Raising a lower bound with dressed operators: 6 electrons in 6 orbitals of carbodiimide with its C–N3–H5 angle at 180°

Carbodiimide (CH₂N₂, SMILES N=C=N, with its heavy atoms numbered from the left), with its C–N3–H5 angle set to 180°. Bond lengths in Å: N1–C, C–N3 1.20. We keep 6 electrons in 6 localized RHF/6-31G* orbitals, and freeze the other 16. Filled in the mean field: 1 = σ(C–N3), 2 = π(C–N3), 3 = π(N1–C). Empty: 4 = π*′(N1–C–N3), 5 = π*(N1–C–N3), 6 = σ*(C–N3).

Let a_p and b_p remove an up and a down electron from orbital p, and E_pq = a_p†a_q + b_p†b_q. Then H = Σ h_pq E_pq + ½ Σ (pq|rs) (E_pq E_rs − δ_qr E_ps) is defined by these rounded integrals, with h_pq = h_qp and (pq|rs) = (qp|rs) = (rs|pq). Any others are set to zero. That can drop small repulsion integrals, apart from their mean field, which we add to h. With that and the rounding, this H is only a model of the active space. Energies are in millihartree.
h11 = −3748, h22 = −2714, h33 = −2239, h44 = −2257, h55 = −2293, h66 = −2151, h13 = 22, h14 = −8, h16 = 89, h23 = −5, h24 = 4, h25 = 5, h34 = 209, h35 = −132, h36 = −4, h45 = −27, h46 = 27, h56 = −10
(11|11) = 828, (11|22) = 597, (11|33) = 325, (11|44) = 515, (11|55) = 522, (11|66) = 774, (22|22) = 559, (22|33) = 280, (22|44) = 432, (22|55) = 450, (22|66) = 586, (33|33) = 567, (33|44) = 441, (33|55) = 418, (33|66) = 345, (44|44) = 522, (44|55) = 481, (44|66) = 536, (55|55) = 520, (55|66) = 545, (66|66) = 783
(12|12) = 85, (13|13) = 5, (14|14) = 27, (15|15) = 27, (16|16) = 160, (24|24) = 43, (25|25) = 81, (26|26) = 37, (34|34) = 80, (35|35) = 38, (36|36) = 7, (45|45) = 21, (46|46) = 46, (56|56) = 47
(11|13) = −7, (11|16) = −56, (11|24) = 16, (11|25) = 23, (11|34) = −84, (11|35) = 54, (11|36) = 5, (11|45) = 14, (11|46) = 14, (11|56) = 6, (22|14) = −5, (22|16) = −71, (22|24) = 43, (22|25) = 63, (22|34) = −59, (22|35) = 37, (22|45) = 26, (22|46) = 7, (33|14) = 8, (33|16) = 50, (33|24) = −39, (33|25) = −57, (33|34) = 69, (33|35) = −43, (33|36) = −5, (33|45) = −23, (33|46) = 5, (44|12) = −7, (44|14) = 7, (44|16) = 32, (44|24) = −24, (44|25) = −28, (44|34) = −33, (44|35) = 16, (44|46) = 11, (55|16) = 28, (55|24) = −16, (55|25) = −30, (55|34) = −32, (55|35) = 27, (55|46) = 6, (66|12) = 6, (66|13) = −5, (66|16) = −48, (66|24) = 13, (66|25) = 19, (66|34) = −88, (66|35) = 56, (66|36) = 6, (66|45) = 13
(12|26) = −15, (12|45) = −6, (12|46) = −31, (12|56) = −45, (13|14) = −8, (13|15) = 5, (13|36) = 5, (13|46) = −10, (13|56) = 6, (14|16) = 8, (14|24) = −5, (14|25) = −7, (14|26) = −16, (14|36) = −8, (14|46) = 16, (15|26) = −24, (15|36) = 5, (15|56) = 14, (16|24) = −58, (16|25) = −85, (16|26) = 10, (16|34) = −13, (16|35) = 8, (16|45) = −5, (24|25) = 49, (25|26) = −6, (34|35) = −44, (34|45) = −6, (36|46) = −14, (36|56) = 9

E₀ is the lowest energy of this finite-basis H for 6 electrons with total spin 0. ⟨H⟩ is linear in the moments γ_pq = ⟨E_pq⟩ and Γ(pq|rs) = ⟨E_pq E_rs⟩ − δ_qr γ_ps, the spin-free one- and two-electron reduced density matrices (RDMs). As H is real, we can take the state to be real, with γ_pq = γ_qp and Γ(pq|rs) = Γ(rs|pq) = Γ(qp|sr). Minimizing ⟨H⟩ over all values of the moments that meet a chosen set of necessary conditions is a semidefinite program, and gives a lower bound (the variational 2-RDM method, or bootstrap).

Our operators are the excitations E_pq, the triplet excitations M_pq = √6 b_p†a_q, the singlet pairs S_pq = b_q a_p + b_p a_q, the triplet pairs T_pq = √6 a_q a_p, the hole pairs S† and T†, and c_p = √2 a_p and c†. The square roots only clear fractions. Averaging a state over all directions of its spin leaves γ and Γ unchanged, so we always do so, for trial states too. Then γ and Γ determine the averages of our operators' products, through ⟨a_p†a_q⟩ = γ_pq/2, ⟨a_p†b_r†b_s a_q⟩ = [2Γ(pq|rs) + Γ(ps|rq)]/6 and ⟨a_p†a_r†a_s a_q⟩ = [Γ(pq|rs) − Γ(ps|rq)]/6, and the same with a and b exchanged.

The N-representability conditions that we impose are:
- Sum rules, two for the number of electrons and one for the total spin: Σ γ_pp = 6, Σ_r Γ(pq|rr) = 5γ_pq and Σ_r Γ(pr|rq) = −γ_pq.
- The square O†O has ⟨O†O⟩ ≥ 0 for every real combination O of the operators in a chosen basis, so that their moment matrix ⟨A†B⟩ is positive semidefinite. It has a block for each type of operator, and the constant 1 counts as type E. Complete blocks give the P (S, T), Q (S†, T†) and G (E, M) conditions.

For a cubic operator O, the three-body terms cancel in the anticommutator {O†, O} = O†O + OO†, which we take as its square. So ⟨{O†, O}⟩ ≥ 0 is one more condition on the same moments (Erdahl). Cubic operators in the basis get blocks of their own, with entries ⟨{A†, B}⟩. The blocks Ec and Ma hold the products E_pq c_r (spin 1/2) and M_pq a_r (spin 3/2), and if complete they give the T2 condition. Sc and Ta hold S_pq c_r (spin 1/2) and T_pq a_r (spin 3/2), and give T1. Not all are independent, as S_pq c_r + S_qr c_p + S_rp c_q = 0.

This H is small enough to diagonalize, so we do that first. To make a trial state, we take the main kets of the exact lowest state, and optimize and round their amplitudes. This trial state, which we don't normalize, gives an upper bound. In its kets, pq creates the singlet pair a_p†b_q† + a_q†b_p†, and pp creates a_p†b_p†.
ψ = 1000|11 22 33⟩ − 72|11 22 44⟩ − 72|11 33 55⟩ − 46|22 33 66⟩ − 44|11 33 45⟩ + 42|11 22 45⟩ − 35|11 33 44⟩ − 34|11 22 55⟩ − 23|11 25 33⟩ + 21|16 25 33⟩ − 17|11 22 34⟩ − 17|11 24 33⟩ − 16|11 33 66⟩ − 15|12 33 56⟩ + 14|16 24 33⟩ + 11|11 44 55⟩ − 10|12 33 46⟩ − 10|22 33 55⟩ − 9|22 33 44⟩ + 7|11 22 35⟩ + 6|11 25 44⟩ + 5|11 33 56⟩ − 5|13 22 46⟩ + 5|33 55 66⟩ + 4|11 24 55⟩ + 4|11 34 55⟩ + 4|12 33 66⟩ + 4|16 33 55⟩ + 3|11 25 34⟩ − 3|11 35 44⟩ + 3|13 22 56⟩ + 3|14 25 33⟩ − 3|16 22 33⟩ + 3|16 33 45⟩ + 3|22 44 66⟩ + 3|33 44 66⟩ + 3|33 45 66⟩ + 2|11 22 46⟩ + 2|11 33 46⟩ − 2|12 33 44⟩ + 2|12 44 56⟩ + 2|14 22 33⟩ − 2|16 25 44⟩ + 2|16 33 44⟩ − 2|22 33 46⟩ − 2|22 45 66⟩ + 2|22 55 66⟩ − |11 22 56⟩ + |12 46 55⟩ − |16 24 55⟩ − |16 25 34⟩
Its energy is U ≈ −10864.879, and its correlation energy, counted from its first ket, is 45. The orbitals hold 1.99, 1.97, 1.98, 0.02, 0.03 and 0.01 electrons. By the gap we mean U minus the lower bound, and by a gain or loss a rise or fall of the lower bound. We also use E₀ to judge our progress and decide when to stop.

We start with every linear and quadratic operator in the basis. The bound is then −10869.65.

The solver's cost grows with the size of the moment matrix, so here we add dressed operators: fixed combinations of up to 8 terms, each of which takes only one row. To find candidates, we take the matrix that each cubic block would have if it were complete, as 1 − θ times its value at the minimizer plus θ times its value in ψ. We search it for small submatrices with a negative eigenvalue, and round the lowest eigenvectors of the most promising. There are three ways to use each: imposing only its own square, adding it to the basis as one operator, so that it can mix with the others in its block, and adding each of its terms separately. Each way includes the one before. At each step we try each candidate as one operator, and keep the one that gains most. Afterwards we compare the three ways for the winner and a random sample of the others. Choices are made before rounding, and ties or very near ties are broken arbitrarily. Gains, losses and computed bounds follow from the rounded gaps, so a very small gain or loss shows as zero. Moments, matrix entries, weights and other diagnostics are each rounded from unrounded values, so they can disagree in the last digits, or show as zero when small. Numbers are computed in floating point unless they are called proved. Proved bounds are rounded outwards, and the windows between them come from the printed numbers, as do percentages. By the minimizer we mean the optimal moments, taken near their analytic centre if they aren't unique.

The dual solution is a certificate: it writes ⟨H⟩ as the bound plus nonnegative terms, such as weighted squares. A term's slack is its value in ψ, so the slacks add up to the gap and show where the bound, or ψ, falls short. In a tight certificate, an operator's square can therefore have a large weight only if the operator nearly annihilates ψ. A certificate's split into squares isn't unique, so squares that we quote in different places can come from different splits. If a square averages to −v at the minimizer, forcing it up to zero should raise the bound by about kv²/2, where k is its stiffness. A new operator often gains more than that, since it allows other squares too. One extra solve gives the stiffness of every square: 1/k = gᵀ(∇²Φ)⁻¹g, where g is the gradient of that average with respect to the independent moments, and Φ = −μ Σ log det is the interior-point solver's barrier, summed over the blocks and scalar inequalities, at the central path's point with μ = gap/200.

Step 1. The gap is 4.77. We try 18 candidates, and show 6.
Slack in each block or other part of the certificate, leaving out any that rounds to zero: E 2.84, M 0.96, S 0.30, S† 0.27, T 0.23, T† 0.17.
Terms with most slack, taking at most one from each block: the square of E33 + 0.71 E44 + 0.64 E55 − 2.62 + … with weight 259 has 1.2; the square of M44 − 0.64 M55 − 0.48 M12 + 0.45 M54 + … with weight 4.6 has 0.42.
The off-diagonal moments that lower the minimizer's energy most, relative to ψ, are Γ(34|34) = −0.168 (−0.143 in ψ; coefficient 80 in ⟨H⟩, counting every term with this moment), Γ(24|25) = −0.101 (−0.087 in ψ; coefficient 98 in ⟨H⟩), Γ(24|52) = 0.003 (0.012 in ψ; coefficient 98 in ⟨H⟩) and Γ(35|35) = −0.089 (−0.067 in ψ; coefficient 38 in ⟨H⟩).
The minimizer has Γ(22|44) = 0.007 (0.031 in ψ). For A = S22c4, B = S55c4 and C = S44c5,
⟨{A†, A}⟩ = 8 − 8γ22 − 4γ44 + 4Γ(22|22) + 4Γ(22|44) = 0.014
⟨{A†, B}⟩ = 4Γ(25|25) = −0.57, ⟨{B†, B}⟩ = 8 − 4γ44 − 8γ55 + 4Γ(44|55) + 4Γ(55|55) = 7.92
⟨{A†, C}⟩ = −4Γ(24|25) = 0.40, ⟨{B†, C}⟩ = 4γ45 − 4Γ(44|45) − 4Γ(45|55) = 0.01, ⟨{C†, C}⟩ = 8 − 8γ44 − 4γ55 + 4Γ(44|44) + 4Γ(44|55) = 7.93
So O = A + 0.1B − 0.05C has ⟨{O†, O}⟩ = −0.041, against 0.065 in ψ.
θ | O | ⟨{O†, O}⟩ | in ψ | k | kv²/2 | gain from its square | as one operator | as separate terms
0 | E54c3 + 0.8 E33c3 − 0.7 E44c3 + 0.7 E45c3 − 0.4 E22c3 + 0.3 E34c4 − 0.2 E34c5 − 0.2 E35c4 | −0.15 | 0.13 | 47 | 0.53 | 0.42 | 0.42 | 0.67
0.7 | E44c3 − 0.9 E45c3 − 0.6 E54c3 − 0.3 E31c1 − 0.2 E34c4 + 0.13 E34c5 + 0.13 E35c4 − 0.1 E35c5 | −0.071 | 0.021 | 430 | 1.1 | 0.79 | 0.79 | 0.95
0.7 | E44c3 − 0.9 E45c3 − 0.6 E54c3 − 0.2 E34c4 + 0.13 E34c5 + 0.13 E35c4 − 0.08 E35c5 | −0.064 | 0.020 | 420 | 0.86 | 0.68 | 0.68 | 0.72
0 | S22c4 − 0.7 S22c5 − 0.1 S44c5 + 0.1 S55c4 | −0.10 | 0.13 | 52 | 0.26 | 0.23 | 0.23 | 0.26
0 | S22c4 + 0.1 S55c4 − 0.05 S44c5 | −0.041 | 0.065 | 180 | 0.15 | 0.13 | 0.13 | 0.17
0 | T35a6 + 0.7 T34a6 − 0.6 T24a6 + 0.5 T14a5 + 0.5 T25a6 − 0.04 T45a6 | −0.025 | 0.11 | 280 | 0.09 | 0.11 | 0.11 | 0.15
We keep E44c3 − 0.9 E45c3 − 0.6 E54c3 − 0.3 E31c1 − 0.2 E34c4 + 0.13 E34c5 + 0.13 E35c4 − 0.1 E35c5. To see why E44c3 and E34c4 go together, note that (E44c3)†|11 22 44⟩ = −2 (E34c4)†|11 22 33⟩. These kets have amplitudes −72 and 1000 in ψ, so they cancel in the adjoint of E44c3 − 0.14 E34c4. Its square averages to 0.032 in ψ, against 0.073 for E44c3 alone.

Step 2. The gap is 3.98. We try 14 candidates, and show 6.
The minimizer has Γ(33|34) = −0.040 (−0.034 in ψ; coefficient 138 in ⟨H⟩) and Γ(33|55) = 0.031 (0.038 in ψ). For A = S34c5, B = S33c5 and C = S55c3,
⟨{A†, A}⟩ = 4 − 2γ33 − 2γ44 − 2γ55 + 2Γ(33|44) + Γ(33|55) + 2Γ(34|43) + Γ(44|55) = 0.0016
⟨{A†, B}⟩ = −4γ34 + 4Γ(33|34) + 2Γ(34|55) = −0.024, ⟨{B†, B}⟩ = 8 − 8γ33 − 4γ55 + 4Γ(33|33) + 4Γ(33|55) = 0.10
⟨{A†, C}⟩ = 2γ45 − 2Γ(33|45) − 2Γ(34|53) − 2Γ(45|55) = −0.013, ⟨{B†, C}⟩ = 4γ35 − 4Γ(33|35) − 4Γ(35|55) = −0.013, ⟨{C†, C}⟩ = 8 − 4γ33 − 8γ55 + 4Γ(33|55) + 4Γ(55|55) = 0.07
So O = A + 0.3B + 0.2C has ⟨{O†, O}⟩ = −0.0078, against 0.0062 in ψ.
θ | O | ⟨{O†, O}⟩ | in ψ | k | kv²/2 | gain from its square | as one operator | as separate terms
0.7 | E31c6 − E36c1 − 0.3 E13c6 − 0.2 E16c3 − 0.2 E46c6 + 0.2 E56c6 + 0.02 E63c1 | −0.026 | 0.0067 | 760 | 0.26 | 0.24 | 0.27 | 0.43
0 | M31a6 + 0.3 M13a6 + 0.2 M11a6 + 0.2 M64a6 + 0.1 M31a4 + 0.02 M61a3 | −0.013 | 0.0061 | 2400 | 0.20 | 0.20 | 0.20 | 0.21
0.7 | M61a6 − 0.7 M21a2 − 0.3 M51a6 + 0.1 M21a4 + 0.1 M21a5 + 0.1 M43a6 | −0.010 | 0.0010 | 3500 | 0.18 | 0.14 | 0.14 | 0.18
0.7 | M61a6 − 0.7 M21a2 + 0.2 M21a5 + 0.01 M34a6 | −0.0077 | 0.0015 | 3200 | 0.09 | 0.07 | 0.07 | 0.09
0 | S45c3 − 0.8 S34c5 − 0.3 S33c5 − 0.2 S55c3 + 0.05 S22c3 | −0.024 | 0.021 | 420 | 0.12 | 0.11 | 0.11 | 0.22
0 | S34c5 + 0.3 S33c5 + 0.2 S55c3 | −0.0078 | 0.0062 | 5300 | 0.16 | 0.15 | 0.15 | 0.20
We keep E31c6 − E36c1 − 0.3 E13c6 − 0.2 E16c3 − 0.2 E46c6 + 0.2 E56c6 + 0.02 E63c1. Since E56c6 takes an electron from the nearly empty σ*(C–N3), and its adjoint takes an electron from the nearly empty π*(N1–C–N3), both nearly annihilate ψ, and its square averages to only 0.026 there.

Step 3. The gap is 3.71. We try 17 candidates, and show 6.
The minimizer has Γ(23|23) = 0.008 (0.002 in ψ; coefficient 0 in ⟨H⟩). For A = M23a4, B = M23a5, C = M32a3 and D = M32a4,
⟨{A†, A}⟩ = 3γ22 − 2Γ(22|33) − 2Γ(22|44) − Γ(23|32) − Γ(24|42) + Γ(33|44) − Γ(34|43) = 0.020
⟨{A†, B}⟩ = −2Γ(22|45) − Γ(24|52) + Γ(33|45) − Γ(34|53) = 0.036, ⟨{B†, B}⟩ = 3γ22 − 2Γ(22|33) − 2Γ(22|55) − Γ(23|32) − Γ(25|52) + Γ(33|55) − Γ(35|53) = 0.054
⟨{A†, C}⟩ = 3Γ(23|24) = −0.003, ⟨{B†, C}⟩ = 3Γ(23|25) = 0.000, ⟨{C†, C}⟩ = 3γ33 − Γ(22|33) − 2Γ(23|32) − 3Γ(33|33) = 0.002
⟨{A†, D}⟩ = −3Γ(23|23) = −0.024, ⟨{B†, D}⟩ = 0, ⟨{C†, D}⟩ = Γ(22|34) − Γ(23|42) − 3Γ(33|34) = 0.020, ⟨{D†, D}⟩ = 3γ33 − 2Γ(22|33) + Γ(22|44) − Γ(23|32) − Γ(24|42) − 2Γ(33|44) − Γ(34|43) = 0.068
So O = A − 0.6B − 0.6C + 0.5D has ⟨{O†, O}⟩ = −0.018, against 0.014 in ψ.
θ | O | ⟨{O†, O}⟩ | in ψ | k | kv²/2 | gain from its square | as one operator | as separate terms
0 | E41c6 − 0.9 E46c1 + 0.7 E56c1 − 0.5 E51c6 + 0.4 E31c1 − 0.1 E36c6 + 0.04 E14c6 | −0.029 | 0.034 | 730 | 0.31 | 0.28 | 0.30 | 0.60
0 | E41c6 − 0.6 E46c1 + 0.4 E31c1 − 0.3 E51c6 + 0.03 E14c6 | −0.011 | 0.011 | 2400 | 0.15 | 0.14 | 0.23 | 0.40
0.7 | E64c3 − 0.7 E65c3 − 0.68 E31c3 − 0.6 E63c4 + 0.4 E63c5 − 0.34 E33c1 − 0.3 E13c3 | −0.019 | 0.0031 | 1200 | 0.22 | 0.18 | 0.19 | 0.22
0 | M23a4 − 0.6 M23a5 − 0.6 M32a3 + 0.5 M32a4 | −0.018 | 0.014 | 890 | 0.14 | 0.17 | 0.17 | 0.21
0 | S45c3 − 0.9 S34c5 − 0.3 S33c5 + 0.06 S22c3 | −0.026 | 0.035 | 300 | 0.10 | 0.10 | 0.10 | 0.20
0 | S45c3 + 0.04 S22c3 | −0.0081 | 0.015 | 2100 | 0.07 | 0.07 | 0.07 | 0.07
We keep E41c6 − 0.9 E46c1 + 0.7 E56c1 − 0.5 E51c6 + 0.4 E31c1 − 0.1 E36c6 + 0.04 E14c6. Since E31c1 puts an electron into the nearly full π(N1–C), and its adjoint puts an electron into the nearly full σ(C–N3), both nearly annihilate ψ, and its square averages to only 0.025 there.

Step 4. The gap is 3.41. We try 16 candidates, and show 4.
Terms with most slack: the square of E31c6 − E36c1 − 0.76 E44c3 + 0.68 E45c3 + … with weight 24 has 0.6; the square of E33 + 0.74 E44 + 0.65 E16 − 2.46 + … with weight 192 has 0.5; the square of S11† + 0.58 S22† + 0.53 S33† + 0.14 S25† + … with weight 60 has 0.14.
Off the diagonal, the energy is lowered most by γ34 = −0.035 (−0.031 in ψ; coefficient 418 in ⟨H⟩), Γ(35|35) = −0.093 (−0.067 in ψ; coefficient 38 in ⟨H⟩), γ35 = 0.0155 (0.0124 in ψ; coefficient −264 in ⟨H⟩) and Γ(24|24) = −0.087 (−0.069 in ψ; coefficient 43 in ⟨H⟩).
The minimizer has γ55 = 0.0285 (0.0254 in ψ) and Γ(33|55) = 0.031 (0.038 in ψ). For A = T34a5 and B = T15a6,
⟨{A†, A}⟩ = 6 − 3γ33 − 3γ44 − 3γ55 + Γ(33|44) + Γ(33|55) − Γ(34|43) − Γ(35|53) + Γ(44|55) − Γ(45|54) = −0.0039
⟨{A†, B}⟩ = −Γ(13|64) + Γ(14|63) = −0.001, ⟨{B†, B}⟩ = 6 − 3γ11 − 3γ55 − 3γ66 + Γ(11|55) + Γ(11|66) − Γ(15|51) − Γ(16|61) + Γ(55|66) − Γ(56|65) = 0.00
So O = A + 0.2B has ⟨{O†, O}⟩ = −0.0043, against 0.00023 in ψ.
θ | O | ⟨{O†, O}⟩ | in ψ | k | kv²/2 | gain from its square | as one operator | as separate terms
0 | M23a4 − 0.6 M23a5 + 0.3 M32a4 | −0.013 | 0.0059 | 1700 | 0.14 | 0.17 | 0.17 | 0.21
0 | S35c4 − 0.9 S34c5 − 0.5 S44c3 − 0.3 S45c2 + 0.3 S55c3 − 0.2 S33c5 | −0.032 | 0.0066 | 360 | 0.18 | 0.14 | 0.14 | 0.32
0 | S26c1 − 0.2 S12c6 | −0.0081 | 0.00048 | 5300 | 0.17 | 0.13 | 0.13 | 0.15
0 | T34a5 + 0.2 T15a6 | −0.0043 | 0.00023 | 17000 | 0.16 | 0.18 | 0.18 | 0.18
We keep T34a5 + 0.2 T15a6.

Step 5. The gap is 3.23. We try 18 candidates, and show 5.
Slack by part: E 1.23, M 0.30, S 0.13, S† 0.29, T 0.11, T† 0.08, Ec 1.07, Ta 0.02.
The minimizer has Γ(22|66) = 0.0126 (0.0142 in ψ) and γ66 = 0.0116 (0.0107 in ψ). For A = S26c1 and B = S34c2,
⟨{A†, A}⟩ = 4 − 2γ11 − 2γ22 − 2γ66 + Γ(11|22) + Γ(11|66) + 2Γ(22|66) + 2Γ(26|62) = −0.0023
⟨{A†, B}⟩ = −Γ(13|64) − Γ(14|63) = −0.0024, ⟨{B†, B}⟩ = 4 − 2γ22 − 2γ33 − 2γ44 + Γ(22|33) + Γ(22|44) + 2Γ(33|44) + 2Γ(34|43) = 0.005
So O = A + 0.3B has ⟨{O†, O}⟩ = −0.0033, against 0.0010 in ψ.
θ | O | ⟨{O†, O}⟩ | in ψ | k | kv²/2 | gain from its square | as one operator | as separate terms
0.7 | E64c3 − 0.7 E65c3 − 0.48 E31c3 − 0.24 E33c1 − 0.2 E13c3 + 0.02 E63c3 | −0.010 | 0.0016 | 2000 | 0.10 | 0.09 | 0.10 | 0.11
0.7 | E64c3 − 0.7 E65c3 − 0.2 E13c3 + 0.02 E63c3 | −0.0074 | 0.0016 | 3000 | 0.08 | 0.07 | 0.07 | 0.08
0 | M52a5 − 0.2 M53a5 − 0.04 M24a5 − 0.02 M15a6 | −0.0063 | 0.013 | 1500 | 0.03 | 0.02 | 0.02 | 0.02
0.7 | M63a4 − 0.6 M63a5 − 0.5 M31a3 − 0.2 M11a3 + 0.2 M43a6 − 0.01 M34a6 + 0.01 M35a6 + 0.01 M41a3 | −0.010 | 0.0014 | 1700 | 0.09 | 0.07 | 0.07 | 0.08
0 | S26c1 + 0.3 S34c2 | −0.0033 | 0.0010 | 9000 | 0.05 | 0.04 | 0.04 | 0.05
We keep E64c3 − 0.7 E65c3 − 0.48 E31c3 − 0.24 E33c1 − 0.2 E13c3 + 0.02 E63c3. Note that E31c3|11 22 33⟩ = −0.5 E33c1|11 22 33⟩. So this ket of ψ is annihilated by E31c3 + 0.5 E33c1. Its square averages to 0.002 in ψ, against 2.0 for E31c3 alone.

Step 6. The gap is 3.13. We try 19 candidates, and show 6.
For A = E26c1 and B = E62c1,
⟨{A†, A}⟩ = 2γ22 − Γ(11|22) + Γ(11|66) + 2Γ(26|62) = −0.0001
⟨{A†, B}⟩ = 2Γ(26|26) = −0.084, ⟨{B†, B}⟩ = 2γ66 + Γ(11|22) − Γ(11|66) + 2Γ(26|62) = 3.92
So O = A + 0.02B has ⟨{O†, O}⟩ = −0.0019, against 0.0014 in ψ.
θ | O | ⟨{O†, O}⟩ | in ψ | k | kv²/2 | gain from its square | as one operator | as separate terms
0 | E26c1 + 0.02 E62c1 | −0.0019 | 0.0014 | 26000 | 0.05 | 0.05 | 0.05 | 0.05
0.7 | E26c1 + 0.1 E12c6 + 0.1 E16c2 + 0.07 E21c1 + 0.06 E24c1 − 0.05 E56c6 + 0.01 E62c1 − 0.004 E52c1 | −0.0025 | 0.00063 | 32000 | 0.10 | 0.12 | 0.13 | 0.16
0 | M42a4 − 0.8 M52a5 − 0.5 M62a5 − 0.4 M52a4 − 0.4 M62a4 + 0.2 M32a4 + 0.06 M24a5 | −0.024 | 0.019 | 290 | 0.08 | 0.06 | 0.06 | 0.09
0.7 | M52a5 + 0.8 M11a2 + 0.5 M41a6 + 0.5 M52a4 | −0.011 | 0.0015 | 620 | 0.04 | 0.02 | 0.02 | 0.03
0 | S34c5 + 0.3 S33c5 + 0.2 S55c3 | −0.0060 | 0.0062 | 5400 | 0.10 | 0.09 | 0.09 | 0.11
0 | S15c6 − 0.7 S66c1 | −0.0056 | 0.0035 | 2500 | 0.04 | 0.03 | 0.03 | 0.04
We keep E26c1 + 0.1 E12c6 + 0.1 E16c2 + 0.07 E21c1 + 0.06 E24c1 − 0.05 E56c6 + 0.01 E62c1 − 0.004 E52c1. Note that E26c1|11 33 66⟩ = E62c1|11 22 33⟩. These kets have amplitudes −16 and 1000 in ψ, so they cancel in E26c1 + 0.016 E62c1. Its square averages to 0.0014 in ψ, against 0.0023 for E26c1 alone.

Step 7. The gap is 3.00. We try 17 candidates, and show 4.
The minimizer has γ55 = 0.0283 (0.0254 in ψ) and γ44 = 0.0262 (0.0235 in ψ). For A = T25a6, B = T34a5 and C = T24a6,
⟨{A†, A}⟩ = 6 − 3γ22 − 3γ55 − 3γ66 + Γ(22|55) + Γ(22|66) − Γ(25|52) − Γ(26|62) + Γ(55|66) − Γ(56|65) = 0.0207
⟨{A†, B}⟩ = −Γ(23|64) + Γ(24|63) = 0.0017, ⟨{B†, B}⟩ = 6 − 3γ33 − 3γ44 − 3γ55 + Γ(33|44) + Γ(33|55) − Γ(34|43) − Γ(35|53) + Γ(44|55) − Γ(45|54) = −0.0002
⟨{A†, C}⟩ = −3γ45 + Γ(22|45) − Γ(24|52) + Γ(45|66) − Γ(46|65) = −0.0320, ⟨{B†, C}⟩ = Γ(23|65) − Γ(25|63) = −0.0003, ⟨{C†, C}⟩ = 6 − 3γ22 − 3γ44 − 3γ66 + Γ(22|44) + Γ(22|66) − Γ(24|42) − Γ(26|62) + Γ(44|66) − Γ(46|64) = 0.046
So O = A − 0.9B + 0.7C has ⟨{O†, O}⟩ = −0.0044, against 0.00068 in ψ.
θ | O | ⟨{O†, O}⟩ | in ψ | k | kv²/2 | gain from its square | as one operator | as separate terms
0 | E54c3 − 0.4 E55c3 + 0.07 E34c4 − 0.06 E34c5 − 0.06 E35c4 + 0.04 E35c5 | −0.0038 | 0.0066 | 2200 | 0.02 | 0.01 | 0.03 | 0.06
0 | S22c5 + 0.6 S22c4 − 0.6 S33c4 + 0.5 S16c2 − 0.3 S24c3 − 0.02 S55c4 | −0.020 | 0.013 | 460 | 0.09 | 0.08 | 0.08 | 0.11
0 | S22c5 + 0.6 S22c4 + 0.5 S16c2 − 0.3 S33c5 | −0.014 | 0.0080 | 580 | 0.06 | 0.06 | 0.06 | 0.08
0 | T25a6 − 0.9 T34a5 + 0.7 T24a6 | −0.0044 | 0.00068 | 880 | 0.01 | 0.00 | 0.00 | 0.01
We keep S22c5 + 0.6 S22c4 − 0.6 S33c4 + 0.5 S16c2 − 0.3 S24c3 − 0.02 S55c4.

Step 8. The gap is 2.923. We try 18 candidates, and show 5.
The minimizer has Γ(13|13) = 0.0048 (0.0019 in ψ; coefficient 5 in ⟨H⟩). For A = M31a6, B = M33a4 and C = M13a6,
⟨{A†, A}⟩ = 3γ33 − 2Γ(11|33) + Γ(11|66) − Γ(13|31) − Γ(16|61) − 2Γ(33|66) − Γ(36|63) = 0
⟨{A†, B}⟩ = Γ(13|64) − Γ(14|63) = 0.0002, ⟨{B†, B}⟩ = 3γ33 − 3Γ(33|33) − Γ(33|44) − 2Γ(34|43) = 0.003
⟨{A†, C}⟩ = −3Γ(13|13) = −0.014, ⟨{B†, C}⟩ = −2Γ(13|46) − Γ(16|43) = −0.011, ⟨{C†, C}⟩ = 3γ11 − 2Γ(11|33) − 2Γ(11|66) − Γ(13|31) − Γ(16|61) + Γ(33|66) − Γ(36|63) = 0.062
So O = A + 0.4B + 0.3C has ⟨{O†, O}⟩ = −0.0048, against 0.0059 in ψ.
θ | O | ⟨{O†, O}⟩ | in ψ | k | kv²/2 | gain from its square | as one operator | as separate terms
0 | E54c3 + 0.66 E33c3 − 0.4 E55c3 − 0.32 E11c3 + 0.12 E34c4 − 0.08 E34c5 − 0.08 E35c4 + 0.06 E35c5 | −0.0066 | 0.011 | 940 | 0.020 | 0.019 | 0.041 | 0.103
0 | M33a5 − 0.9 M22a5 − 0.7 M23a4 − 0.6 M42a4 − 0.4 M32a4 + 0.4 M53a4 + 0.3 M23a5 | −0.017 | 0.028 | 170 | 0.025 | 0.021 | 0.021 | 0.025
0 | M31a6 + 0.9 M33a4 − 0.6 M33a5 + 0.5 M13a6 + 0.2 M23a5 | −0.015 | 0.014 | 1200 | 0.14 | 0.127 | 0.127 | 0.164
0 | M31a6 + 0.4 M33a4 + 0.3 M13a6 | −0.0048 | 0.0059 | 3700 | 0.043 | 0.052 | 0.052 | 0.067
0 | S34c5 − 0.8 S45c3 + 0.7 S55c3 + 0.4 S33c5 | −0.012 | 0.010 | 410 | 0.030 | 0.032 | 0.051 | 0.098
We keep M31a6 + 0.9 M33a4 − 0.6 M33a5 + 0.5 M13a6 + 0.2 M23a5.

Step 9. The gap is 2.796. We try 19 candidates, and show 6.
θ | O | ⟨{O†, O}⟩ | in ψ | k | kv²/2 | gain from its square | as one operator | as separate terms
0 | E51c6 + 0.4 E46c1 − 0.4 E56c1 − 0.3 E31c1 + 0.02 E15c6 + 0.02 E24c6 | −0.0040 | 0.0057 | 3000 | 0.024 | 0.019 | 0.102 | 0.137
0.7 | E63c4 − 0.7 E63c5 + 0.1 E13c3 + 0.02 E63c3 | −0.0061 | 0.0010 | 2100 | 0.039 | 0.034 | 0.084 | 0.101
0.7 | M33a5 − 0.15 M43a4 + 0.1 M65a6 − 0.06 M13a6 − 0.01 M34a5 | −0.0029 | 0.00062 | 2700 | 0.011 | 0.013 | 0.018 | 0.038
0 | S45c3 − 0.8 S34c5 − 0.4 S55c3 − 0.3 S25c3 − 0.3 S33c5 + 0.03 S22c3 | −0.015 | 0.012 | 420 | 0.047 | 0.047 | 0.049 | 0.090
0.7 | S45c3 − 0.7 S55c3 − 0.6 S34c5 − 0.2 S33c5 − 0.01 S11c3 | −0.010 | 0.0028 | 480 | 0.024 | 0.028 | 0.045 | 0.091
0.7 | T25a6 + 0.7 T24a6 + 0.2 T15a6 | −0.0029 | 0.00045 | 3200 | 0.013 | 0.013 | 0.014 | 0.019
We keep E51c6 + 0.4 E46c1 − 0.4 E56c1 − 0.3 E31c1 + 0.02 E15c6 + 0.02 E24c6.

Step 10. The gap is 2.694. We try 16 candidates, and show 6.
The minimizer has γ55 = 0.0288 (0.0254 in ψ). For A = T15a6, B = T25a6, C = T24a5 and D = T24a6,
⟨{A†, A}⟩ = 6 − 3γ11 − 3γ55 − 3γ66 + Γ(11|55) + Γ(11|66) − Γ(15|51) − Γ(16|61) + Γ(55|66) − Γ(56|65) = −0.0010
⟨{A†, B}⟩ = −3γ12 + Γ(12|55) + Γ(12|66) − Γ(15|52) − Γ(16|62) = −0.0034, ⟨{B†, B}⟩ = 6 − 3γ22 − 3γ55 − 3γ66 + Γ(22|55) + Γ(22|66) − Γ(25|52) − Γ(26|62) + Γ(55|66) − Γ(56|65) = 0.0172
⟨{A†, C}⟩ = −Γ(12|64) + Γ(14|62) = −0.0020, ⟨{B†, C}⟩ = 3γ46 − Γ(22|46) + Γ(24|62) + Γ(45|56) − Γ(46|55) = −0.0036, ⟨{C†, C}⟩ = 6 − 3γ22 − 3γ44 − 3γ55 + Γ(22|44) + Γ(22|55) − Γ(24|42) − Γ(25|52) + Γ(44|55) − Γ(45|54) = 0.003
⟨{A†, D}⟩ = Γ(12|54) − Γ(14|52) = 0.0033, ⟨{B†, D}⟩ = −3γ45 + Γ(22|45) − Γ(24|52) + Γ(45|66) − Γ(46|65) = −0.0307, ⟨{C†, D}⟩ = −3γ56 + Γ(22|56) − Γ(25|62) + Γ(44|56) − Γ(45|64) = 0.003, ⟨{D†, D}⟩ = 6 − 3γ22 − 3γ44 − 3γ66 + Γ(22|44) + Γ(22|66) − Γ(24|42) − Γ(26|62) + Γ(44|66) − Γ(46|64) = 0.047
So O = A + B + 0.6C + 0.5D has ⟨{O†, O}⟩ = −0.010, against 0.0014 in ψ.
θ | O | ⟨{O†, O}⟩ | in ψ | k | kv²/2 | gain from its square | as one operator | as separate terms
0 | E41c6 − 0.5 E46c1 + 0.2 E31c1 + 0.2 E56c1 + 0.1 E51c6 + 0.02 E14c6 − 0.02 E25c6 − 0.02 E36c6 | −0.0068 | 0.0061 | 3200 | 0.074 | 0.061 | 0.080 | 0.109
0 | M42a4 − 0.5 M52a4 + 0.2 M32a4 | −0.0043 | 0.0035 | 1800 | 0.017 | 0.017 | 0.018 | 0.022
0.7 | S33c4 − 0.6 S33c5 − 0.12 S22c4 − 0.11 S11c4 + 0.07 S11c5 − 0.04 S33c6 − 0.01 S66c4 | −0.0075 | 0.0011 | 3500 | 0.10 | 0.156 | 0.161 | 0.201
0.7 | S33c4 − 0.64 S33c5 − 0.1 S11c4 + 0.1 S11c5 − 0.1 S22c4 | −0.0063 | 0.0012 | 3100 | 0.062 | 0.100 | 0.124 | 0.145
0.7 | T25a6 + 0.9 T15a6 + 0.6 T24a5 + 0.6 T24a6 − 0.3 T14a6 | −0.010 | 0.0008 | 970 | 0.049 | 0.039 | 0.039 | 0.098
0 | T15a6 + T25a6 + 0.6 T24a5 + 0.5 T24a6 | −0.010 | 0.0014 | 1000 | 0.050 | 0.045 | 0.045 | 0.061
We keep S33c4 − 0.6 S33c5 − 0.12 S22c4 − 0.11 S11c4 + 0.07 S11c5 − 0.04 S33c6 − 0.01 S66c4.

Step 11. The gap is 2.533. We try 16 candidates, and show 5.
The minimizer has Γ(33|34) = −0.043 (−0.034 in ψ; coefficient 138 in ⟨H⟩) and Γ(33|55) = 0.030 (0.038 in ψ). For A = S34c5, B = S33c5 and C = S55c3,
⟨{A†, A}⟩ = 4 − 2γ33 − 2γ44 − 2γ55 + 2Γ(33|44) + Γ(33|55) + 2Γ(34|43) + Γ(44|55) = 0.0089
⟨{A†, B}⟩ = −4γ34 + 4Γ(33|34) + 2Γ(34|55) = −0.0253, ⟨{B†, B}⟩ = 8 − 8γ33 − 4γ55 + 4Γ(33|33) + 4Γ(33|55) = 0.098
⟨{A†, C}⟩ = 2γ45 − 2Γ(33|45) − 2Γ(34|53) − 2Γ(45|55) = −0.0171, ⟨{B†, C}⟩ = 4γ35 − 4Γ(33|35) − 4Γ(35|55) = −0.012, ⟨{C†, C}⟩ = 8 − 4γ33 − 8γ55 + 4Γ(33|55) + 4Γ(55|55) = 0.066
So O = A + 0.3B + 0.3C has ⟨{O†, O}⟩ = −0.0039, against 0.0052 in ψ.
θ | O | ⟨{O†, O}⟩ | in ψ | k | kv²/2 | gain from its square | as one operator | as separate terms
0 | E54c3 − 0.5 E55c3 + 0.3 E45c3 − 0.2 E25c3 + 0.08 E34c4 − 0.08 E34c5 − 0.08 E35c4 + 0.07 E35c5 | −0.0038 | 0.011 | 1000 | 0.007 | 0.008 | 0.032 | 0.085
0 | M42a4 − 0.4 M52a4 + 0.2 M32a4 + 0.02 M24a5 | −0.0058 | 0.0040 | 1800 | 0.030 | 0.026 | 0.028 | 0.034
0 | S34c5 + 0.3 S33c5 + 0.3 S55c3 | −0.0039 | 0.0052 | 5200 | 0.040 | 0.037 | 0.046 | 0.085
0 | S45c3 − 0.6 S55c3 − 0.1 S33c5 | −0.0049 | 0.0010 | 1000 | 0.012 | 0.011 | 0.025 | 0.042
0.7 | T23a4 − 0.9 T13a4 − 0.6 T13a6 + 0.5 T13a5 | −0.0053 | 0.0010 | 1100 | 0.015 | 0.012 | 0.012 | 0.023
We keep S34c5 + 0.3 S33c5 + 0.3 S55c3.

Step 12. The gap is 2.487. We try 18 candidates, and show 5.
The minimizer has γ44 = 0.027 (0.023 in ψ) and Γ(22|44) = 0.025 (0.031 in ψ). For A = T23a4, B = T13a4, C = T13a6 and D = T13a5,
⟨{A†, A}⟩ = 6 − 3γ22 − 3γ33 − 3γ44 + Γ(22|33) + Γ(22|44) − Γ(23|32) − Γ(24|42) + Γ(33|44) − Γ(34|43) = 0.0005
⟨{A†, B}⟩ = −3γ12 + Γ(12|33) + Γ(12|44) − Γ(13|32) − Γ(14|42) = 0.0038, ⟨{B†, B}⟩ = 6 − 3γ11 − 3γ33 − 3γ44 + Γ(11|33) + Γ(11|44) − Γ(13|31) − Γ(14|41) + Γ(33|44) − Γ(34|43) = 0.0211
⟨{A†, C}⟩ = Γ(12|64) − Γ(14|62) = 0.0019, ⟨{B†, C}⟩ = −3γ46 + Γ(11|46) − Γ(14|61) + Γ(33|46) − Γ(34|63) = −0.0031, ⟨{C†, C}⟩ = 6 − 3γ11 − 3γ33 − 3γ66 + Γ(11|33) + Γ(11|66) − Γ(13|31) − Γ(16|61) + Γ(33|66) − Γ(36|63) = 0.0028
⟨{A†, D}⟩ = Γ(12|54) − Γ(14|52) = 0.0035, ⟨{B†, D}⟩ = −3γ45 + Γ(11|45) − Γ(14|51) + Γ(33|45) − Γ(34|53) = 0.0310, ⟨{C†, D}⟩ = −3γ56 + Γ(11|56) − Γ(15|61) + Γ(33|56) − Γ(35|63) = −0.0024, ⟨{D†, D}⟩ = 6 − 3γ11 − 3γ33 − 3γ55 + Γ(11|33) + Γ(11|55) − Γ(13|31) − Γ(15|51) + Γ(33|55) − Γ(35|53) = 0.045
So O = A − 0.8B − 0.7C + 0.4D has ⟨{O†, O}⟩ = −0.0053, against 0.0012 in ψ.
θ | O | ⟨{O†, O}⟩ | in ψ | k | kv²/2 | gain from its square | as one operator | as separate terms
0 | M33a4 + M33a5 + 0.7 M23a4 − 0.5 M23a5 − 0.4 M22a4 − 0.4 M43a5 + 0.3 M54a5 | −0.015 | 0.0072 | 160 | 0.018 | 0.012 | 0.019 | 0.070
0.7 | M33a4 + 0.1 M13a6 − 0.1 M43a4 − 0.005 M61a3 | −0.0025 | 0.00055 | 6900 | 0.022 | 0.020 | 0.051 | 0.057
0 | T15a6 + 0.9 T25a6 + 0.8 T24a5 + 0.5 T24a6 − 0.3 T14a6 | −0.0071 | 0.00094 | 820 | 0.021 | 0.015 | 0.015 | 0.053
0.7 | T15a6 + 0.9 T25a6 + 0.5 T24a5 + 0.5 T24a6 | −0.0054 | 0.00089 | 1300 | 0.019 | 0.014 | 0.014 | 0.025
0 | T23a4 − 0.8 T13a4 − 0.7 T13a6 + 0.4 T13a5 | −0.0053 | 0.0012 | 1300 | 0.018 | 0.015 | 0.015 | 0.027
We keep M33a4 + 0.1 M13a6 − 0.1 M43a4 − 0.005 M61a3.

Step 13. The gap is 2.436. We try 16 candidates, and show 5.
The minimizer has γ44 = 0.027 (0.023 in ψ) and Γ(22|44) = 0.025 (0.031 in ψ). For A = T23a4, B = T13a4, C = T13a6 and D = T13a5,
⟨{A†, A}⟩ = 6 − 3γ22 − 3γ33 − 3γ44 + Γ(22|33) + Γ(22|44) − Γ(23|32) − Γ(24|42) + Γ(33|44) − Γ(34|43) = 0.0007
⟨{A†, B}⟩ = −3γ12 + Γ(12|33) + Γ(12|44) − Γ(13|32) − Γ(14|42) = 0.0037, ⟨{B†, B}⟩ = 6 − 3γ11 − 3γ33 − 3γ44 + Γ(11|33) + Γ(11|44) − Γ(13|31) − Γ(14|41) + Γ(33|44) − Γ(34|43) = 0.0212
⟨{A†, C}⟩ = Γ(12|64) − Γ(14|62) = 0.0019, ⟨{B†, C}⟩ = −3γ46 + Γ(11|46) − Γ(14|61) + Γ(33|46) − Γ(34|63) = −0.0031, ⟨{C†, C}⟩ = 6 − 3γ11 − 3γ33 − 3γ66 + Γ(11|33) + Γ(11|66) − Γ(13|31) − Γ(16|61) + Γ(33|66) − Γ(36|63) = 0.0030
⟨{A†, D}⟩ = Γ(12|54) − Γ(14|52) = 0.0033, ⟨{B†, D}⟩ = −3γ45 + Γ(11|45) − Γ(14|51) + Γ(33|45) − Γ(34|53) = 0.0309, ⟨{C†, D}⟩ = −3γ56 + Γ(11|56) − Γ(15|61) + Γ(33|56) − Γ(35|63) = −0.0024, ⟨{D†, D}⟩ = 6 − 3γ11 − 3γ33 − 3γ55 + Γ(11|33) + Γ(11|55) − Γ(13|31) − Γ(15|51) + Γ(33|55) − Γ(35|53) = 0.045
So O = A − 0.8B − 0.7C + 0.4D has ⟨{O†, O}⟩ = −0.0049, against 0.0012 in ψ.
θ | O | ⟨{O†, O}⟩ | in ψ | k | kv²/2 | gain from its square | as one operator | as separate terms
0 | E26c1 − 0.2 E21c6 + 0.1 E24c1 − 0.1 E26c3 − 0.06 E23c1 + 0.03 E62c1 + 0.01 E26c4 + 0.01 E42c1 | −0.00091 | 0.0029 | 20000 | 0.008 | 0.005 | 0.051 | 0.076
0 | E26c1 − 0.2 E21c6 + 0.14 E24c1 + 0.03 E62c1 + 0.01 E26c4 + 0.01 E42c1 | −0.00058 | 0.0025 | 32000 | 0.005 | 0.004 | 0.053 | 0.067
0 | T23a4 − 0.8 T13a4 − 0.7 T13a6 + 0.4 T13a5 | −0.0049 | 0.0012 | 1200 | 0.014 | 0.011 | 0.011 | 0.020
0 | T13a4 − T23a4 + 0.9 T13a6 − 0.5 T13a5 − 0.5 T23a5 + 0.2 T12a6 | −0.0078 | 0.0013 | 540 | 0.016 | 0.012 | 0.012 | 0.080
0.7 | T12a6 + 0.6 T23a4 − 0.5 T23a5 − 0.4 T25a6 − 0.3 T24a6 − 0.04 T13a5 | −0.0037 | 0.00036 | 2900 | 0.020 | 0.011 | 0.011 | 0.050
We keep E26c1 − 0.2 E21c6 + 0.14 E24c1 + 0.03 E62c1 + 0.01 E26c4 + 0.01 E42c1.

Step 14. The gap is 2.383. We try 15 candidates, and show 6.
Slack by part: E 0.87, M 0.21, S 0.06, S† 0.14, T 0.10, T† 0.01, Ec 0.60, Ma 0.14, Sc 0.22, Ta 0.03.
Terms with most slack: the square of E44c3 + 0.91 E51c6 − 0.9 E45c3 − 0.6 E54c3 + … with weight 16 has 0.42; the square of E16 − 0.93 E25 − 0.61 E24 − 1.36 + … with weight 160 has 0.32; the square of S34c5 + 0.86 S33c4 + 0.3 S55c3 − 0.19 S22c4 + … with weight 18 has 0.20.
θ | O | ⟨{O†, O}⟩ | in ψ | k | kv²/2 | gain from its square | as one operator | as separate terms
0 | S44c3 − 0.9 S55c2 − 0.8 S55c3 − 0.6 S45c2 + 0.4 S25c3 + 0.3 S25c4 − 0.3 S33c4 + 0.2 S66c2 | −0.013 | 0.013 | 90 | 0.008 | 0.007 | 0.007 | 0.072
0 | S44c3 − 0.7 S55c3 − 0.5 S55c2 + 0.4 S25c3 − 0.4 S45c2 − 0.3 S33c4 | −0.0062 | 0.0088 | 180 | 0.003 | 0.003 | 0.004 | 0.062
0.7 | S66c1 + 0.4 S14c6 + 0.3 S34c6 − 0.2 S35c6 − 0.2 S44c1 − 0.16 S55c1 − 0.1 S16c5 − 0.02 S33c1 | −0.0057 | 0.0013 | 2100 | 0.034 | 0.035 | 0.039 | 0.060
0 | T12a6 + 0.7 T23a4 − 0.5 T23a5 − 0.3 T13a4 + 0.2 T12a4 + 0.2 T23a6 | −0.0045 | 0.0019 | 2200 | 0.022 | 0.014 | 0.014 | 0.068
0.7 | T12a6 + 0.6 T23a4 − 0.4 T23a5 + 0.1 T12a4 − 0.1 T13a5 + 0.1 T23a6 | −0.0034 | 0.00039 | 8800 | 0.051 | 0.038 | 0.039 | 0.070
0 | T12a6 + 0.8 T23a4 − 0.5 T23a5 | −0.0029 | 0.00039 | 6800 | 0.029 | 0.026 | 0.030 | 0.043
We keep S66c1 + 0.4 S14c6 + 0.3 S34c6 − 0.2 S35c6 − 0.2 S44c1 − 0.16 S55c1 − 0.1 S16c5 − 0.02 S33c1.

Step 15. The gap is 2.344. We try 17 candidates, and show 4.
θ | O | ⟨{O†, O}⟩ | in ψ | k | kv²/2 | gain from its square | as one operator | as separate terms
0.7 | M31a3 − 0.9 M61a6 − 0.5 M41a5 − 0.5 M51a4 + 0.4 M41a4 − 0.1 M43a6 | −0.0072 | 0.0015 | 1200 | 0.031 | 0.029 | 0.031 | 0.064
0 | S11c6 − 0.4 S22c6 − 0.4 S25c6 + 0.1 S11c4 − 0.1 S24c6 − 0.1 S55c1 − 0.03 S45c6 | −0.0063 | 0.0028 | 4000 | 0.079 | 0.060 | 0.067 | 0.115
0 | T15a6 + 0.6 T24a5 + 0.2 T25a6 | −0.0021 | 0.00083 | 5000 | 0.011 | 0.012 | 0.023 | 0.027
0.7 | T12a6 + 0.6 T23a4 − 0.4 T23a5 | −0.0018 | 0.00023 | 13000 | 0.021 | 0.018 | 0.019 | 0.030
We keep S11c6 − 0.4 S22c6 − 0.4 S25c6 + 0.1 S11c4 − 0.1 S24c6 − 0.1 S55c1 − 0.03 S45c6. Note that (S22c6)†|11 33 45⟩ = 2 (S45c6)†|11 22 33⟩. These kets have amplitudes −44 and 1000 in ψ, so they cancel in the adjoint of S22c6 + 0.088 S45c6. Its square averages to 0.068 in ψ, against 0.10 for S22c6 alone.

Step 16. The gap is 2.277. We try 17 candidates, and show 6.
θ | O | ⟨{O†, O}⟩ | in ψ | k | kv²/2 | gain from its square | as one operator | as separate terms
0 | E26c1 − 0.15 E21c6 + 0.1 E12c6 + 0.1 E16c2 − 0.07 E45c1 − 0.06 E56c4 + 0.02 E62c1 − 0.01 E52c1 | −0.00048 | 0.0015 | 34000 | 0.004 | 0.003 | 0.016 | 0.025
0.7 | M33a5 − 0.8 M33a4 − 0.1 M13a6 + 0.1 M32a5 + 0.07 M32a4 − 0.01 M34a5 + 0.006 M61a3 | −0.0025 | 0.00048 | 4300 | 0.013 | 0.016 | 0.047 | 0.056
0 | S45c3 − 0.6 S34c5 + 0.5 S23c5 − 0.5 S44c3 + 0.04 S22c3 | −0.0050 | 0.013 | 630 | 0.008 | 0.009 | 0.024 | 0.079
0.7 | S23c4 − S34c2 − 0.4 S13c6 + 0.4 S36c1 + 0.1 S35c1 + 0.1 S44c2 + 0.05 S11c4 − 0.02 S33c2 | −0.0065 | 0.0017 | 310 | 0.007 | 0.006 | 0.017 | 0.059
0.7 | T12a6 + 0.8 T23a4 − 0.3 T13a6 + 0.2 T13a4 − 0.2 T13a5 − 0.2 T23a5 | −0.0033 | 0.00033 | 3200 | 0.017 | 0.009 | 0.012 | 0.060
0 | T23a4 − 0.5 T13a6 + 0.4 T12a6 − 0.2 T13a4 | −0.0028 | 0.00063 | 4600 | 0.018 | 0.019 | 0.020 | 0.036
We keep M33a5 − 0.8 M33a4 − 0.1 M13a6 + 0.1 M32a5 + 0.07 M32a4 − 0.01 M34a5 + 0.006 M61a3. Note that (M33a5)†|11 22 34⟩ = −(M34a5)†|11 22 33⟩. These kets have amplitudes −17 and 1000 in ψ, so they cancel in the adjoint of M33a5 − 0.017 M34a5. Its square averages to 0.00059 in ψ, against 0.0023 for M33a5 alone.

Step 17. The gap is 2.230. We try 15 candidates, and show 4.
θ | O | ⟨{O†, O}⟩ | in ψ | k | kv²/2 | gain from its square | as one operator | as separate terms
0 | E26c1 − 0.2 E21c6 + 0.2 E65c6 − 0.1 E23c1 + 0.1 E25c1 − 0.1 E45c1 + 0.1 E66c5 + 0.02 E62c1 | −0.00082 | 0.0027 | 10000 | 0.003 | 0.001 | 0.015 | 0.040
0.7 | M31a6 − 0.5 M32a5 − 0.5 M61a6 + 0.4 M11a6 + 0.3 M21a2 − 0.3 M32a4 + 0.1 M13a6 + 0.1 M31a4 | −0.0062 | 0.0016 | 1000 | 0.019 | 0.008 | 0.021 | 0.038
0.7 | S15c6 + 0.5 S46c1 + 0.4 S24c5 − 0.4 S44c2 − 0.4 S45c2 − 0.3 S56c1 + 0.1 S15c4 − 0.1 S66c3 | −0.0064 | 0.0013 | 640 | 0.013 | 0.010 | 0.018 | 0.041
0.7 | T23a4 + 0.7 T12a6 − 0.5 T13a6 − 0.1 T13a4 | −0.0037 | 0.00042 | 3800 | 0.026 | 0.024 | 0.026 | 0.032
We keep T23a4 + 0.7 T12a6 − 0.5 T13a6 − 0.1 T13a4.

With 17 dressed operators, the bound is −10867.083 and the gap is 2.204. We stop here to keep the program small. The operators' squares alone would leave a gap of 2.459, and their separate terms (81 operators) would leave 1.930.
For comparison, a greedy search with up to 17 plain operators, which also adds many operators at once and prunes them, picks these, with the gap after each: S22c3 and S45c3 → 4.24; S55c3 → 4.14; T12a6, T23a4 and T23a5 → 3.92. It takes two more steps, to a gap of 3.42 with 15 operators added in all, but we undo them because they gain less per operator than this search's threshold for a last step, about 1.5% of the gap. For the dressed operators the threshold was 0.5%, so the comparison isn't on equal terms.

Completing every cubic block would leave a gap of 0.184.

The sum-of-squares certificate for the conditions that we chose, rounded to rational numbers and verified in exact arithmetic, proves E₀ ≥ −10867.084. These are some of its main squares:
weight | operator | slack
690 | E16 − 0.18 E25 − 0.12 E24 − 0.18 + … | 0.18
131 | E25 + 0.7 E24 − 0.36 E33 + 1 + … | 0.22
129 | M16 − 0.28 M25 − 0.2 M24 + 0.1 M22 + … | 0.07
92 | E34 − 0.69 E35 + 0.43 E33 − 1.21 + … | 0.12
68 | S11† + 0.68 S22† + 0.33 S33† + 0.23 S25† + … | 0.05
59 | S33† + 0.5 S34† − 0.33 S35† − 0.1 S22† + … | 0.03

With the trial state, we have proved −10867.084 ≤ E₀ ≤ −10864.879, a window of 2.205, or 4.9% of ψ's correlation energy. Our earlier diagonalization gave E₀ ≈ −10864.994, so the lower bound is off by 2.090 and the upper by 0.115.